24 spin-polarized electrons on Haldane's sphere at 2l = 49 with V₁ and V₃ repulsion

N = 24 spin-polarized electrons share the 50 orbitals of one Landau level on a sphere, a finite shell with l = 49/2. That is the value 2l = 2 N + 1 of the anti-Pfaffian ν = 1/2 state. With n_m the number of pairs of angular momentum 2l − m (m odd), and Haldane's pseudopotentials V_m as coefficients,
H = n₁ + 0.25 n₃.
Bound the ground-state energy E.

Bounds are rounded outwards (lower ones down, upper ones up), and the certificate's constant down. Gaps come from the printed numbers.

The 25 numbers n_m ≥ 0 sum to 276. Spread evenly over the pair states they give 27.09, the mean energy of all 1.2×10¹⁴ states. The occupations 11000000111111110000000000111111111000000001111100 of the L_z orbitals give E ≤ 19.55. An unrestricted determinant (1 s) gives E ≤ 18.90. Gaps to the best upper bound are given as shares of the 8.19 gained below that mean.

Minimizing ⟨H⟩ over mean n_m, under conditions that every state obeys, bounds E from below. The rank-k density multipole has the square G_k = 24 + 2 Σ R_k(m) n_m ≥ 0, where the 6j symbol in R_k(m) = 50(−1)^m{49/2 49/2 49−m; 49/2 49/2 k} makes it a polynomial in x = (49 − m)(50 − m)/1249.5 − 1: R₁ = x, R₂ = (2499 x² + 2 x − 833)/1664.
The G_k with k ≤ 3 leave the bound at the trivial 0.
With G₁, …, G₄ alone, the minimum 2.12 has n₃ ≈ 8.50, n₅ ≈ 99.30, n₁₉ ≈ 21.06, n₂₁ ≈ 117.36 and n₄₉ ≈ 29.78, where R₄ ≈ −0.380, −0.402, 0.152, −0.016, 1.000 and G₁ = G₂ = G₃ = G₄ = 0. Dually, with rounded multipliers, every V_m ≥ 0.0614 + 0.2734 R₁ + 0.3771 R₂ + 0.3757 R₃ + 0.2106 R₄, and Σ R_k n_m ≥ −12, so E ≥ 276·0.0614 − 12·1.2368 ≥ 2.10.
With G₁, …, G₅ alone, the minimum 9.57 has n₃ ≈ 38.29, n₅ ≈ 48.47, n₁₅ ≈ 66.92, n₁₇ ≈ 50.33, n₃₃ ≈ 51.81 and n₃₅ ≈ 20.17, where R₅ ≈ −0.415, −0.130, −0.082, −0.256, 0.417, 0.344 and G₁ = G₂ = G₃ = G₄ = G₅ = 0. Dually, again with rounded multipliers, every V_m ≥ 0.1041 + 0.3167 R₁ + 0.4324 R₂ + 0.4280 R₃ + 0.2902 R₄ + 0.1313 R₅, so E ≥ 276·0.1041 − 12·1.5986 ≥ 9.54.
With G₁, …, G₆ alone, the minimum 12.06 has n₁ ≈ 9.64, n₃ ≈ 9.74, n₅ ≈ 69.61, n₁₅ ≈ 99.31, n₂₉ ≈ 60.12, n₃₁ ≈ 14.36 and n₄₉ ≈ 13.24, where R₆ ≈ −0.308, −0.254, 0.192, −0.303, −0.002, −0.206, 1.000 and G₁ = G₂ = G₃ = G₄ = G₅ = G₆ = 0.
With G₁, …, G₁₀ alone, the minimum 12.23 has n₁ ≈ 6.07, n₃ ≈ 24.65, n₅ ≈ 52.48, n₁₃ ≈ 44.63, n₁₅ ≈ 50.48, n₂₃ ≈ 6.52, n₂₅ ≈ 28.31, n₂₉ ≈ 2.34, n₃₁ ≈ 47.75 and n₄₉ ≈ 12.78, where R₁₀ ≈ −0.380, 0.298, −0.242, −0.165, −0.236, 0.011, −0.219, −0.083, 0.177, 1.000 and G₁ = G₂ = G₃ = G₄ = G₅ = G₆ = G₇ = G₉ = G₁₀ = 0.
Each row gives the bound, and the multipole that its minimum violates most, both from unrounded n_m.
conditions | E ≥ | gap | worst multipole | time
G_k, k ≤ 3 | 0.00 | 231% | G₄ = −162 | 2 ms
G_k, k ≤ 4 | 2.12 | 205% | G₅ = −159 | 3 ms
G_k, k ≤ 5 | 9.57 | 114% | G₆ = −89 | 4 ms
G_k, k ≤ 6 | 12.06 | 84% | G₂₃ = −62 | 7 ms
G_k, k ≤ 8 | 12.06 | 84% | G₂₃ = −62 | 9 ms
G_k, k ≤ 10 | 12.23 | 81% | G₁₉ = −46 | 10 ms
G_k, k ≤ 12 | 12.29 | 81% | G₁₅ = −39 | 20 ms
G_k, k ≤ 16 | 12.31 | 80% | G₂₀ = −57 | 20 ms
G_k, k ≤ 20 | 12.42 | 79% | G₂₁ = −43 | 40 ms
G_k, k ≤ 28 | 12.59 | 77% | G₃₃ = −18 | 0.3 s
G_k, k ≤ 49 | 12.60 | 77% | all ≥ 0 | 0.7 s

A rounded certificate for the full linear program subtracts
0.1905 G₁ + 0.2529 G₂ + 0.2459 G₃ + 0.1854 G₄ + 0.106 G₅ + 0.0414 G₆ + 0.008 G₇ + 0.0003 G₁₀ + 0.0038 G₁₇ + 0.0098 G₁₈ + 0.0141 G₁₉ + 0.0153 G₂₀ + 0.0132 G₂₁ + 0.0084 G₂₂ + 0.0025 G₂₃ + 0.0012 G₃₃ + 0.0007 G₃₄ + 0.0004 G₃₆
from H, leaving the constant −26.39520 and pair energies ≥ 0.14119. So E ≥ 276·0.14119 − 26.39520 ≥ 12.57. The best trial state's excess of 6.33 over that sits, by unrounded values, in G₄ (22%), G₃ (19%), G₅ (16%), G₂ (11%), G₆ (8%) and n₉ (4%), with the other 20% in smaller terms. The unrounded certificate, which isn't printed, proves the stronger 12.60.

For cubic O, O†O + OO† has no three-body part, so it constrains the n_m too. Its positivity for O = a†a†a† (T1: 69 blocks up to 8×8, 0.3 s) gives 14.87 (gap 49%). Adding O = a†a†a (T2: 73 blocks up to 25×25, 1 s) gives 15.73 (gap 39%). In all, 15.73 ≤ E ≤ 18.90, with the lower bound from the run with T2, whose own certificate isn't printed.

The mean n_m for m ≤ 19 at each optimum, and the structure factor from all the unrounded n_m (uncertified):
m | x | spread evenly | linear program | + T1, T2 | best trial
1 | 0.88 | 21.85 | 4.21 | 7.19 | 12.43
3 | 0.73 | 20.95 | 33.56 | 34.18 | 25.86
5 | 0.58 | 20.05 | 40.27 | 21.79 | 23.21
7 | 0.45 | 19.15 | 0 | 13.19 | 16.98
9 | 0.31 | 18.25 | 0 | 15.27 | 15.21
11 | 0.19 | 17.35 | 26.14 | 19.89 | 17.34
13 | 0.07 | 16.45 | 24.86 | 20.32 | 19.19
15 | −0.05 | 15.55 | 32.38 | 17.97 | 18.57
17 | −0.15 | 14.64 | 18.05 | 14.41 | 15.89
19 | −0.26 | 13.74 | 0.31 | 12.03 | 12.86
G_k/24 for k = 1, …, 12, linear program: 0, 0, 0, 0, 0, 0, 0, 4.60, 1.60, 0, 0.40, 0.84.
+ T1, T2: 0.00, 0.02, 0.06, 0.12, 0.21, 0.36, 0.72, 1.88, 1.58, 1.15, 0.90, 0.71.
Best trial: 0.04, 0.12, 0.21, 0.31, 0.41, 0.50, 0.71, 1.62, 0.80, 0.81, 0.72, 0.71.

Adding ⟨H⟩ ≤ 18.9 and extremizing each quantity proves that every ground state has 7.06 ≤ ⟨n₁⟩ ≤ 16.56, 9.36 ≤ ⟨n₃⟩ ≤ 36.79, 4.11 ≤ ⟨G₈⟩ ≤ 70.95 and G₁ ≤ 18.5. As L(L + 1) = 624.75 G₁, its angular momentum is L ≤ 107, out of a possible 312.